Ising model on the 1/5-depleted square lattice, with J₁, J₁′, J₂′, J₃′ and h

The infinite 1/5-depleted square lattice consists of the integer points (x, y) with x + 2y not divisible by 5, with metric R² = x² + y². Each site has a spin σ = ±1, and H = Σ J σᵢσⱼ − Σ h σᵢ, counting each pair once, with couplings labelled by symmetry class.

class | R² | example | pairs per site
1 | 1 | (1,0) to (2,0) | 1
1′ | 1 | (0,1) to (1,1) | 1/2
2′ | 2 | (1,0) to (2,1), ends share 2 class-1 neighbours | 1/2
3′ | 4 | (−1,0) to (1,0), no site at its midpoint | 1/2

Bound the ground-state energy per site, E₀, for (J₁, J₁′, J₂′, J₃′, h) = (5, −1, 2, −1, 10), (4, 1, 1, −1, 9), (4, 4, 2, 3, 9), (3, 1, −1, 1, 6), (−5, −1, 2, 2, 1) and (4, 1, −1, 1, 1).

With spatial averages M = ⟨σ⟩ and C = ⟨σᵢσⱼ⟩, the energy per site is E = J₁C₁ + (1/2)J₁′C₁′ + (1/2)J₂′C₂′ + (1/2)J₃′C₃′ − hM. An inequality that holds in every state of a small cluster can be averaged over all the cluster's symmetry images. That makes it a linear constraint on these moments in any configuration, periodic or not. Below, a, b, c, … are the values on a cluster's sites, in order, and brackets give the classes of their pairs. Each step adds a constraint that the last optimum violates, and minimizes E again. The steps were picked from a wider search, with the final certificate known.

For (5, −1, 2, −1, 10), E = −10M + 5C₁ − (1/2)C₁′ + C₂′ − (1/2)C₃′. Term by term, E ≥ −17 at the moments (M, C₁, C₁′, C₂′, C₃′) = (1, −1, 1, −1, 1).
On the pair a (1,0), b (2,0) [in class 1], L₁ = ⟨(1−a)(1−b)⟩ = 1 − 2M + C₁ ≥ 0. It was −2 at the last optimum; now linear programming gives E ≥ −7 at (1, 1, 1, −1, 1).
On (1,0), (2,1) [in class 2′], L₂ = ⟨(1−a)(1−b)⟩ = 1 − 2M + C₂′ ≥ 0. It was −2, but (0, −1, 1, −1, 1) still reaches −7.
On the right triangle a (1,0), b (2,0), c (1,1) [ab, ac in class 1; bc in 2′], ⟨(a+b+c)²⟩ = 3 + 4C₁ + 2C₂′ ≥ 1, as the sum is odd, so L₃ = 1 + 2C₁ + C₂′ ≥ 0. It was −2; now E ≥ −19/3 at (1/3, −1/3, 1, −1/3, 1).
On the square a (1,0), b (2,0), c (1,1), d (2,1) [ab, ac, bd, cd in 1; ad, bc in 2′], ⟨(a+b+c+d−1)²⟩ = 5 − 8M + 8C₁ + 4C₂′ ≥ 1, so L₄ = 1 − 2M + 2C₁ + C₂′ ≥ 0. It was −2/3; now E ≥ −6 at (1/2, 0, 1, 0, 1).
The certificate is E + 6 = 4L₁ + (1/2)L₂ + (1/2)L₄ + (1/2)(1 − C₁′) + (1/2)(1 − C₃′), in which no term is negative. From above, a search of periodic cells suggests σ = −1 only where 2x − y ≡ 1, 9 mod 10 (8-site cell). Per cell 4 of 8, 0 of 4, 2 of 4 and 0 of 4 pairs are antiparallel, which matches the optimum, so E₀ = −6.
Relative to the ordering energy (a uniformly random configuration’s energy minus this one’s), 6, the gap went 183%, 17%, 17%, 5.6%, 0, and dropping one constraint reopens it to 67% (L₁), 17% (L₂) or 5.6% (L₄). For general couplings the multipliers are (h − J₂′)/2 on L₁, (J₂′ + h − 2J₁)/4 on L₂, (2J₁ + J₂′ − h)/4 on L₄, −J₁′/2 on (1 − C₁′) and −J₃′/2 on (1 − C₃′). Varying h alone, the proof holds for 8 ≤ h ≤ 12. Below 8 the structure is beaten by σ = −1 only where 2x − y ≡ 1, 4 mod 5 (4-site cell), with moments (0, −1, 1, 1, 1). Above 12 it is beaten by σ = +1 everywhere, with moments (1, 1, 1, 1, 1).

For (4, 1, 1, −1, 9), E = −9M + 4C₁ + (1/2)C₁′ + (1/2)C₂′ − (1/2)C₃′. With L₁ to L₄, E ≥ −11/2 at (1, 1, −1, 1, 1).
On (0,1), (1,1) [in class 1′], L₅ = ⟨(1−a)(1−b)⟩ = 1 − 2M + C₁′ ≥ 0. It was −2; now E ≥ −5 at (1/2, 0, 0, 0, 1).
The certificate is E + 5 = (7/2)L₁ + (1/4)L₂ + (1/4)L₄ + (1/2)L₅ + (1/2)(1 − C₃′). Take σ = −1 only where 2x − y ≡ 2, 8 mod 10 (8-site cell). Per cell 4 of 8, 2 of 4, 2 of 4 and 0 of 4 pairs are antiparallel, which matches the optimum, so E₀ = −5.
Relative to the ordering energy, 5, the gap went 10%, 0, and dropping one constraint reopens it to 70% (L₁), 10% (L₂), 3.3% (L₄) or 10% (L₅). The simpler choice of σ = −1 only where 2x − y ≡ 2 mod 5 (4-site cell) has moments (1/2, 0, 0, 0, 0), so the certificate's nonzero term is 1 − C₃′ = 1, and it lies (1/2)·1 = 1/2 above the lower bound.

For (4, 4, 2, 3, 9), E = −9M + 4C₁ + 2C₁′ + C₂′ + (3/2)C₃′. With L₁ to L₅, E ≥ −13/2 at (0, −1, −1, 1, −1).
On a (0,1), b (−1,1), c (−1,0), d (1,0), e (1,1) [ab, de in 1; bc, ea in 1′; cd in 3′], one of a ≠ b, b ≠ c, c ≠ d, d ≠ e, e ≠ a must fail. Their failure rates obey 2(1 + C₁)/2 + 2(1 + C₁′)/2 + (1 + C₃′)/2 ≥ 1, or L₆ = 3 + 2C₁ + 2C₁′ + C₃′ ≥ 0. It was −2; now E ≥ −25/4 at (1/4, −1/2, −1/2, 1/2, −1).
On (−1,0), (1,0) [in class 3′], L₇ = ⟨(1−a)(1−b)⟩ = 1 − 2M + C₃′ ≥ 0. It was −1/2; now E ≥ −57/10 at (1/5, −3/5, −3/5, 3/5, −3/5).
The certificate is E + 57/10 = (6/5)L₁ + L₄ + (6/5)L₅ + (2/5)L₆ + (11/10)L₇. Take σ = −1 only at (0,−2), (2,−2), (−1,−1), (3,−1), (−2,0), (1,0), (4,0), (−3,1), (0,1), (2,1), (−1,2), (3,2), (0,3), (2,3), (1,4), (0,6), with periods (5,5), (5,−5) (40-site cell). Per cell 32 of 40, 16 of 20, 4 of 20 and 16 of 20 pairs are antiparallel, which matches the optimum, so E₀ = −57/10.
Relative to the ordering energy, 57/10, the gap went 14%, 9.6%, 0, and dropping one constraint reopens it to 5.3% (L₁), 7.0% (L₄), 14% (L₅), 14% (L₆) or 9.6% (L₇). For general couplings the multipliers are (3J₁ − J₁′ − 4J₂′ − J₃′ + h)/5 on L₁, J₂′/2 on L₄, (3J₁′ + 2J₂′ + 2h − 4J₁ − 2J₃′)/10 on L₅, (2J₁ + J₁′ − J₂′ + J₃′ − h)/10 on L₆ and (J₂′ + 4J₃′ + h − 2J₁ − J₁′)/10 on L₇. Varying h alone, the proof holds for 3 ≤ h ≤ 13. Below 3 the structure is beaten by σ = −1 only where 2x − y ≡ 1, 4, 7, 8 mod 10 (8-site cell), with moments (0, −1, 0, 1, −1). Above 13 it is beaten by σ = −1 only where 2x − y ≡ 2 mod 5 (4-site cell), with moments (1/2, 0, 0, 0, 0).

For (3, 1, −1, 1, 6), E = −6M + 3C₁ + (1/2)C₁′ − (1/2)C₂′ + (1/2)C₃′. With L₁ to L₇, E ≥ −41/10 at (1/5, −3/5, −3/5, 1, −3/5).
The certificate is E + 41/10 = (13/5)L₁ + (1/10)L₅ + (1/5)L₆ + (3/10)L₇ + (1/2)(1 − C₂′). Take σ = −1 only where 4x + 3y ≡ 1, 2, 3, 12, 13, 14, 19, 21 mod 25 (20-site cell). Per cell 16 of 20, 8 of 10, 0 of 10 and 8 of 10 pairs are antiparallel, which matches the optimum, so E₀ = −41/10.
Relative to the ordering energy, 41/10, dropping one constraint reopens the gap to 34% (L₁), 1.6% (L₅), 9.8% (L₆) or 3.7% (L₇). As C₁′ = −3/5 − (2/5)L₁ + (3/5)L₅ + (1/5)L₆ − (1/5)L₇, any configuration within ε of E₀ has −3/5 − (2/3)ε ≤ C₁′ ≤ −3/5 + 6ε.

For (−5, −1, 2, 2, 1), E = −M − 5C₁ − (1/2)C₁′ + C₂′ + C₃′. With L₁ to L₇, E ≥ −15/2 at (0, 1, 1, −1, −1).
On the sites of L₃, (b+c−a)² ≥ 1 gives L₈ = 1 − 2C₁ + C₂′ ≥ 0. It was −2; now E ≥ −11/2 at (0, 1, 1, 1, −1).
On a (1,0), b (1,1), c (0,1), d (−1,1), e (−1,0) [ab, cd in 1; bc, de in 1′; ea in 3′], one of a = b, b = c, c = d, d = e, e ≠ a must fail. Their failure rates obey 2(1 − C₁)/2 + 2(1 − C₁′)/2 + (1 + C₃′)/2 ≥ 1, or L₉ = 3 − 2C₁ − 2C₁′ + C₃′ ≥ 0. It was −2; now E ≥ −5 at (0, 1, 0, 1, −1).
The certificate is E + 5 = (1/2)L₇ + L₈ + (1/4)L₉ + (5/2)(1 − C₁) + (1/4)(1 + C₃′). Take σ = −1 only where 2x − y ≡ 1, 2, 3, 4 mod 10 (8-site cell). Per cell 0 of 8, 2 of 4, 0 of 4 and 4 of 4 pairs are antiparallel, which matches the optimum, so E₀ = −5.
Relative to the ordering energy, 5, the gap went 50%, 10%, 0, and dropping one constraint reopens it to 10% (L₇), 40% (L₈) or 10% (L₉). The simpler choice of σ = +1 everywhere has moments (1, 1, 1, 1, 1), so the certificate's nonzero term is 1 + C₃′ = 2, and it lies (1/4)·2 = 1/2 above the lower bound.

For (4, 1, −1, 1, 1), E = −M + 4C₁ + (1/2)C₁′ − (1/2)C₂′ + (1/2)C₃′. With L₁ to L₉, E ≥ −5 at (0, −1, 0, 1, −1).
The certificate is E + 5 = (1/2)L₁ + (1/4)L₆ + 3(1 + C₁) + (1/2)(1 − C₂′) + (1/4)(1 + C₃′). Take σ = −1 only where 2x − y ≡ 1, 4, 7, 8 mod 10 (8-site cell). Per cell 8 of 8, 2 of 4, 0 of 4 and 4 of 4 pairs are antiparallel, which matches the optimum, so E₀ = −5.
Relative to the ordering energy, 5, dropping one constraint reopens the gap to 10% (L₆). Dropping just L₁ costs nothing. As C₁′ = (1/2)L₆ − (1 + C₁) − (1/2)(1 + C₃′), any configuration within ε of E₀ has −2ε ≤ C₁′ ≤ 2ε.

The searches whose results were kept took 0.3 s.